Boundary terms in a cluster bound for the spinless t–V model on the chain of corner-sharing tetrahedra at n = 1/2

Spinless fermions move on an infinite one-dimensional lattice with sites A, B and C in each cell. Each cell's bonds, with the far end's cell offset in brackets, are of three types:
  α: A–B, A–C, B–A(1), C–A(1)
  β: B–C
  γ: A–A(1)
Coordination numbers are 6 for A, and 3 for B and C.

  H = Σ_bonds [−t T_ij + V q_i q_j],

with T_ij = c†_i c_j + h.c. and q_i = n_i − ½. Here t = 1 and V = 4. There are n = 1/2 fermions per site, or 3/2 per cell, and e is the ground-state energy per site.

Take the cluster A0 B0 C0 A1 B1 C1 A2 B2 C2, with sites numbered 1 to 9 in that order. Sites are named by position, so B1 is site B of cell 1. Which equalities between the means of equivalent operators raise its lower bound on e most, starting from equal weights?

Bounds are rounded outwards (lower ones down, upper ones up). Gaps and percentages come from the printed numbers.

Averaging a ground state over the lattice's symmetries keeps its energy and gives equivalent terms equal means. The equivalent sites are B ~ C. So if a cluster operator h has the same total coefficient, for each type of term, as one cell of H − μ Σ q_i, then 3e = ⟨h⟩, which is at least the lowest level λ of h over all sectors of particle number. Each bound has its own best μ, and a cluster's means refer to a mixture of the lowest states of h with the right density. The cluster has the bonds α 12 13 24 34 45 46 57 67 78 79, β 23 56 89, γ 14 47. Equal weights give
  h = −0.4(T_12 + T_13 + T_24 + T_34 + T_45 + T_46 + T_57 + T_67 + T_78 + T_79) − (1/3)(T_23 + T_56 + T_89) − 0.5(T_14 + T_47) + 1.6(q_1 q_2 + q_1 q_3 + q_2 q_4 + q_3 q_4 + q_4 q_5 + q_4 q_6 + q_5 q_7 + q_6 q_7 + q_7 q_8 + q_7 q_9) + (4/3)(q_2 q_3 + q_5 q_6 + q_8 q_9) + 2(q_1 q_4 + q_4 q_7) − μ[(1/3)(q_1 + q_2 + q_3 + q_4 + q_5 + q_6 + q_7 + q_8 + q_9)],
and e ≥ −1.2945 at μ ≈ 0.53. The largest sector has 126 states. Some of the means that should agree are (uncertified)
  T_12 0.562, T_24 0.086, T_45 0.148, T_57 0.509, T_78 0.344;
  q_1 q_2 −0.092, q_2 q_4 −0.072, q_4 q_5 −0.079, q_5 q_7 −0.082, q_7 q_8 −0.024;
  T_23 0.190, T_56 0.227, T_89 0.904;
  q_2 q_3 −0.064, q_5 q_6 −0.047, q_8 q_9 −0.202;
  T_14 0.397, T_47 0.286;
  q_1 q_4 −0.072, q_4 q_7 −0.050;
  q_1 −0.200, q_4 0.058, q_7 −0.180;
  q_2 0.095, q_5 0.114, q_8 −0.048.

Upper bounds come from trial states. Uncorrelated sites, filled at random, have energy 0. A Hartree–Fock state in a doubled cell (densities that differ by up to 0.79 on equivalent sites) gives e ≤ −1.1843. A matrix-product state of bond dimension 16 gives e ≤ −1.1854. A gap is the distance from a lower bound to −1.1854, relative to the energy 1.1854 gained over the uncorrelated sites.

If operators F and G are equivalent in the lattice, a multiple of F − G may be added to h, and the best one forces ⟨F⟩ = ⟨G⟩. Below, operators are averaged over the permutations generated by (8 9), (5 6) and (2 3). For the five types of operator whose means disagree most, among simple ones on up to three orbitals, imposing just the most violated relation gives
  T_89 − T_23, with mean 0.714: e ≥ −1.2815;
  T_12 − T_24, with mean 0.476: e ≥ −1.2799;
  q_4 T_23 − q_7 T_89, with mean 0.427: e ≥ −1.2711;
  q_2 T_34 − q_8 T_79, with mean 0.284: e ≥ −1.2686;
  q_4 − q_1, with mean 0.258: e ≥ −1.2875.
Each step below makes such trials and keeps the best, reoptimizing all coefficients. An arrow is a translation, and ~ another symmetry.
step | F | G | their sites | ⟨F⟩, ⟨G⟩ before | both after | lower bound | its rise as a share of the starting gap
1 | q_2 T_34 | q_8 T_79 | B0 C0 A1 ~ B2 A2 C2 | 0.112, −0.172 | −0.120 | −1.2686 | 24%
2 | T_57 | T_45 | B1 A2 ~ A1 B1 | 0.559, 0.095 | 0.327 | −1.2416 | 25%
3 | q_1 T_24 | q_4 T_57 | A0 B0 A1 → A1 B1 A2 | 0.206, −0.119 | 0.002 | −1.2375 | 3.8%
4 | T_78 | T_24 | A2 B2 ~ B0 A1 | 0.347, 0.120 | 0.153 | −1.2368 | 0.6%
5 | T_89 | T_23 | B2 C2 → B0 C0 | 0.962, 0.784 | 0.908 | −1.2324 | 4.0%
6 | q_1 T_45 | q_4 T_78 | A0 A1 B1 → A1 A2 B2 | 0.116, 0.025 | 0.062 | −1.2243 | 7.4%
7 | q_4 q_5 q_6 | q_7 q_8 q_9 | A1 B1 C1 → A2 B2 C2 | 0.025, −0.023 | −0.007 | −1.2223 | 1.8%
8 | q_5 T_46 | q_2 T_13 | B1 A1 C1 → B0 A0 C0 | −0.026, −0.111 | −0.065 | −1.2188 | 3.2%
9 | q_8 q_9 | q_5 q_6 | B2 C2 → B1 C1 | −0.146, −0.206 | −0.171 | −1.2177 | 1.0%

At step 2 the largest mismatch, 0.744 between T_89 and T_56, would have gained 0.0073, against 0.0270 for the one kept. Steps 1, 3, 6, 7 and 8 bring in operators that h did not contain. Rounded to three decimals, the final certificate, at μ = 0.511, adds to h
  0.208(q_2 T_34 − q_8 T_79) + 0.269(T_57 − T_45) + 0.338(q_1 T_24 − q_4 T_57) + 0.506(T_78 − T_24) + 0.254(T_89 − T_23) + 0.491(q_1 T_45 − q_4 T_78) + 0.605(q_4 q_5 q_6 − q_7 q_8 q_9) + 0.24(q_5 T_46 − q_2 T_13) + 0.082(q_8 q_9 − q_5 q_6).
With 0, 1, 2, … fermions the lowest levels are about 6.77, 0.55, −2.58, −3.653, −3.653, −3.653, −3.617, −2.33, −0.32, 5.23. The proved minimum gives e ≥ −3.6531/3 = −1.2177.

Optimizing the weights of H's terms imposes 18 relations and gives −1.2221. Whole families add to that:
family | more relations | lower bound | share of that gap closed
+ q_k T_ij | 69 | −1.2059 | 44%
+ q_k q_i q_j | 23 | −1.2156 | 18%
+ q_i q_j | 4 | −1.2190 | 8.4%
+ T_ij | 4 | −1.2191 | 8.2%
+ the families on up to two orbitals together | 8 | −1.2168 | 14%
+ the families on up to three orbitals together | 100 | −1.2059 | 44%
The single families' largest mismatches at the optimized weights are q_1 T_45 0.099 against q_4 T_78 0.025; q_2 q_3 q_7 −0.008 against q_4 q_8 q_9 −0.018; q_4 q_8 0.012 against q_2 q_7 0.003; T_48 −0.033 against T_27 −0.095.
The last row took 13 s from a warm start, and the nine chosen relations reach 87% of its gain over their starting point.

The gap 0.0205 of the best bound splits among the terms of H by the difference of their uncertified means:
term | coefficient per site | mean in the bound | in the best trial state | part of the gap
T_ij on α bonds | −4/3 | 0.1572 | 0.1537 | 0.0047
q_i q_j on α bonds | 16/3 | −0.0231 | −0.0187 | 0.0235
T_ij on β bonds | −1/3 | 0.9073 | 0.9234 | −0.0054
q_i q_j on β bonds | 4/3 | −0.2036 | −0.2117 | −0.0108
T_ij on γ bonds | −1/3 | 0.2725 | 0.2215 | 0.0170
q_i q_j on γ bonds | 4/3 | −0.1561 | −0.1625 | −0.0085

Result: −1.2059 ≤ e ≤ −1.1854, a gap of 1.7%. The lower bound comes from adding the family q_k T_ij, by a separate certificate that is not shown.